Critical couplings of the short-range Ewald potential, from Birman–Schwinger traces

In the continuum in three dimensions, H = −∇² − g v(r) (ħ = 1, mass ½), with v(r) = erfc(r)/r. Bound states with ℓ = 0 appear at couplings g₁ < g₂ < …. Bound the first two from the sums Tₙ = Σⱼ gⱼ⁻ⁿ, then repeat for ℓ = 1 and for ℓ = 2.

Bounds are rounded outwards (lower ones down, upper ones up). Percentages come from the printed numbers.

At zero energy the radial function is f, with f″ + 2f′/r = −g v f and f(0) = 1. It decays when the Jost function D(g) = f(∞) vanishes. Expanding f = Σ(−g)ⁿfₙ gives f₀ = 1 and fₙ₊₁(r) = ∫₀^r s v(s) [1 − s/r] fₙ(s) ds, and these nested integrals were enclosed with piecewise Taylor polynomials in 0.3 s. With D = Σ(−g)ⁿdₙ:

d₁ = ∫ r v dr ≈ 0.5641896
d₂ ≈ 0.09295196, d₃ ≈ 0.007215232, d₄ ≈ 0.0003248802, d₅ ≈ 9.542119×10⁻⁶, d₆ ≈ 1.971665×10⁻⁷

Decimals are shown rounded, and later steps use unrounded values. D is the determinant Π(1 − g/gⱼ) of a positive kernel, so T₁ = d₁, T₂ = d₁T₁ − 2d₂, and so on by Newton's identities:

T₂ ≈ 0.3183099 − 0.1859039 ≈ 0.1324060
T₃ ≈ 0.07470206 − 0.05244253 + 0.02164570 ≈ 0.04390523
T₄ ≈ 0.02477087 − 0.01230739 + 0.004070759 − 0.001299521 ≈ 0.01523472
T₅ ≈ 0.005333949, T₆ ≈ 0.001871232

Positivity means Tₙ^(−1/n) < g₁ < Tₙ₋₁/Tₙ. By Bonferroni's inequalities, the first zero of D cut off at order n is a lower bound for odd n and an upper one for even n. A validated node count gives 2.8487801 < g₁ < 2.8487802, and brackets give each printed bound's relative error, from the middle of that interval.

n | Tₙ^(−1/n) | Tₙ₋₁/Tₙ | zero at order n
1 | 1.77 (38%) | none | 1.77 (38%)
2 | 2.74 (3.8%) | 4.27 (50%) | none
3 | 2.834 (0.52%) | 3.02 (6.0%) | 2.756 (3.3%)
4 | 2.8463 (0.087%) | 2.882 (1.2%) | 2.8582 (0.33%)
5 | 2.84832 (0.016%) | 2.8562 (0.26%) | 2.84822 (0.020%)
6 | 2.848691 (0.0031%) | 2.8506 (0.064%) | 2.848805 (0.00087%)

Four traces also define a 2×2 Ritz problem, (T₁ − gT₂)(T₃ − gT₄) = (T₂ − gT₃)², or g² − 31.08393g + 80.89031 = 0. Its roots G₁ ≈ 2.8667 and G₂ ≈ 28.217 give g₁ ≤ 2.867, 1.8 times closer than T₃/T₄, and g₂ ≤ 28.3. Taking G₂⁻⁴ ≈ 1.58×10⁻⁶ out of T₄ raises that trace's bound from 2.846370 to g₁ ≥ 2.846443, which removes 3.0% of its error. Taking G₁⁻² ≈ 0.12168 out of T₂ gives g₂ ≥ 9.6, which is 19% below the node count's g₂ ≈ 11.925.

For ℓ = 1, the kernel is [1 − (s/r)³]/3:
d₁ = ∫ r v dr/3 ≈ 0.1880632
d₂ ≈ 0.01453443, d₃ ≈ 0.0006335895, d₄ ≈ 0.00001791752
T₂ ≈ 0.0353677651 − 0.0290688636 ≈ 0.006298902
T₃ ≈ 0.00118459154 − 0.00273339167 + 0.00190076851 ≈ 0.0003519684
T₄ ≈ 0.000066192299 − 0.000091550955 + 0.000119154866 − 0.000071670088 ≈ 0.00002212612
Then g² − 125.5184g + 1711.986 = 0, so 14.58 ≤ g₁ ≤ 15.58 and, from T₃, 22.5 ≤ g₂ ≤ 110.0.

For ℓ = 2, the kernel is [1 − (s/r)⁵]/5:
d₁ = ∫ r v dr/5 ≈ 0.1128379
d₂ ≈ 0.005658842, d₃ ≈ 0.0001698973, d₄ ≈ 3.466168×10⁻⁶
T₂ ≈ 0.0127323954 − 0.0113176848 ≈ 0.001414711
T₃ ≈ 0.00015963300 − 0.00063853199 + 0.00050969185 ≈ 0.00003079286
T₄ ≈ 3.47460162×10⁻⁶ − 8.00562439×10⁻⁶ + 0.00001917085541 − 0.00001386467036 ≈ 7.751623×10⁻⁷
Then g² − 295.7934g + 9925.162 = 0, so 33.7 ≤ g₁ ≤ 38.6 and, from T₃, 42.1 ≤ g₂ ≤ 258.

In these two cases node counts give g₁ ≈ 14.790 and 35.007, and g₂ ≈ 31.070 and 58.404, so g₂/g₁ goes from 4.19 to 2.10 and 1.67. Bargmann's 1/T₁ now falls short of g₁ by 64% and 75%, and T₂^(−1/2) by 15% and 24%. Since 28.3 < 33.7, the second ℓ = 0 level binds before the first ℓ = 2 level.